Ground state of a quantum graph with one independent loop and six Dirichlet ends

The wires are AB, BC, BD, CF, DE, EF, EG, FI, GH, HJ, CO, DO, GO, HO, JO, JO of length 1. On each, the Hamiltonian is −d²/dx². At an end marked O, ψ = 0. At the vertices A to J, ψ is continuous and its outgoing slopes add up to zero. Bound the lowest level λ₁.

Bounds are rounded outwards (lower ones down, upper ones up), and the tabulated energies are rounded up. Gaps come from the printed bounds.

The total length is 16, and cutting AB or FI would isolate a part from O, so rearrangement onto an interval with one free end gives λ₁ ≥ π²/1024 ≥ 0.00963.

The torsion function w solves −w″ = 1. Its vertex values, named after the vertices, obey Σ(own − neighbour's)/ℓ = Σℓ/2, summed over a vertex's wires, of lengths ℓ:

2A − 2B = 1
−2A + 6B − 2C − 2D = 3
−2B + 6C − 2F = 3
−2B + 6D − 2E = 3
−2D + 6E − 2F − 2G = 3
−2C − 2E + 6F − 2I = 3
−2E + 6G − 2H = 3
−2G + 6H − 2J = 3
−2F + 2I = 1
−2H + 6J = 3

So (A, B, C, D, E, F, G, H, I, J) = (524, 471, 379, 351, 423, 507, 252, 174, 560, 111)/106.

wire | ℓ | w, with x from the first end | maximum | ∫w | ∫w²
AB | 1 | 262/53 − x²/2 | 4.943 at A | 4.777 | 22.84
BC | 1 | 471/106 − 39x/106 − x²/2 | 4.443 at B | 4.093 | 16.81
BD | 1 | 471/106 − 67x/106 − x²/2 | 4.443 at B | 3.961 | 15.80
CF | 1 | 379/106 + 181x/106 − x²/2 | 4.783 at F | 4.263 | 18.29
DE | 1 | 351/106 + 125x/106 − x²/2 | 3.991 at E | 3.734 | 13.98
EF | 1 | 423/106 + 137x/106 − x²/2 | 4.783 at F | 4.470 | 20.04
EG | 1 | 423/106 − 59x/53 − x²/2 | 3.991 at E | 3.267 | 10.89
FI | 1 | 507/106 + x − x²/2 | 5.283 at I | 5.116 | 26.20
GH | 1 | 126/53 − 25x/106 − x²/2 | 2.377 at G | 2.093 | 4.43
HJ | 1 | 87/53 − 5x/53 − x²/2 | 1.642 at H | 1.428 | 2.07
CO | 1 | 379/106 − 163x/53 − x²/2 | 3.575 at C | 1.871 | 4.57
DO | 1 | 351/106 − 149x/53 − x²/2 | 3.311 at D | 1.739 | 3.94
GO | 1 | 126/53 − 199x/106 − x²/2 | 2.377 at G | 1.272 | 2.09
HO | 1 | 87/53 − 121x/106 − x²/2 | 1.642 at H | 0.904 | 1.04
JO | 1 | 111/106 − 29x/53 − x²/2 | 1.047 at J | 0.607 | 0.46
JO | 1 | 111/106 − 29x/53 − x²/2 | 1.047 at J | 0.607 | 0.46

For a positive function, the least value of −w″/w is a lower bound (Barta), so λ₁ ≥ 1/max w ≥ 0.1892. As a trial state, w gives λ₁ ≤ ∫w/∫w² ≈ 44.20/163.9, at most 0.2697.

Grounding one more vertex (ψ = 0 there) gives a lowest level of at most λ₂. The new torsion function peaks at 4.364 for A, 3.551 for B, 2.767 for C, 3.701 for D, 62/19 for E, 3.159 for F, 22/5 for G, 5.035 for H, 3.982 for I and 5.222 for J. With C grounded it has A = 905/361, B = 1449/722, D = 727/361, E = 915/361, F = 1637/722, G = 658/361, H = 1035/722, I = 999/361, J = 353/361 and peaks at I, so Barta gives λ₂ ≥ 0.361.

The energy of w is 44.20/163.9 ≈ 0.2697, and its variance is 16/163.9 − 0.2697² ≈ 0.0249. Temple's bound is 0.2697 − 0.0249/(0.361 − 0.2697), which leaves nothing. Each further step solves −v″ = w and replaces w by v. The table gives its energy and variance, and Temple's bound both with λ₂ ≥ 0.361 and with λ₂ ≥ 0.747, which an exact count of levels proves.

step | upper | variance | lower, with 0.361 | with 0.747 | smaller gap/upper | time so far
1 | 0.2697 | 0.0249 | no bound | 0.2175 | 19% | <1 ms
2 | 0.25435 | 0.000699 | 0.2477 | 0.2529 | 0.57% | 2 ms
3 | 0.253542 | 4.0×10⁻⁵ | 0.253169 | 0.253460 | 0.032% | 4 ms
4 | 0.2534926 | 2.5×10⁻⁶ | 0.2534693 | 0.2534875 | 0.0020% | 6 ms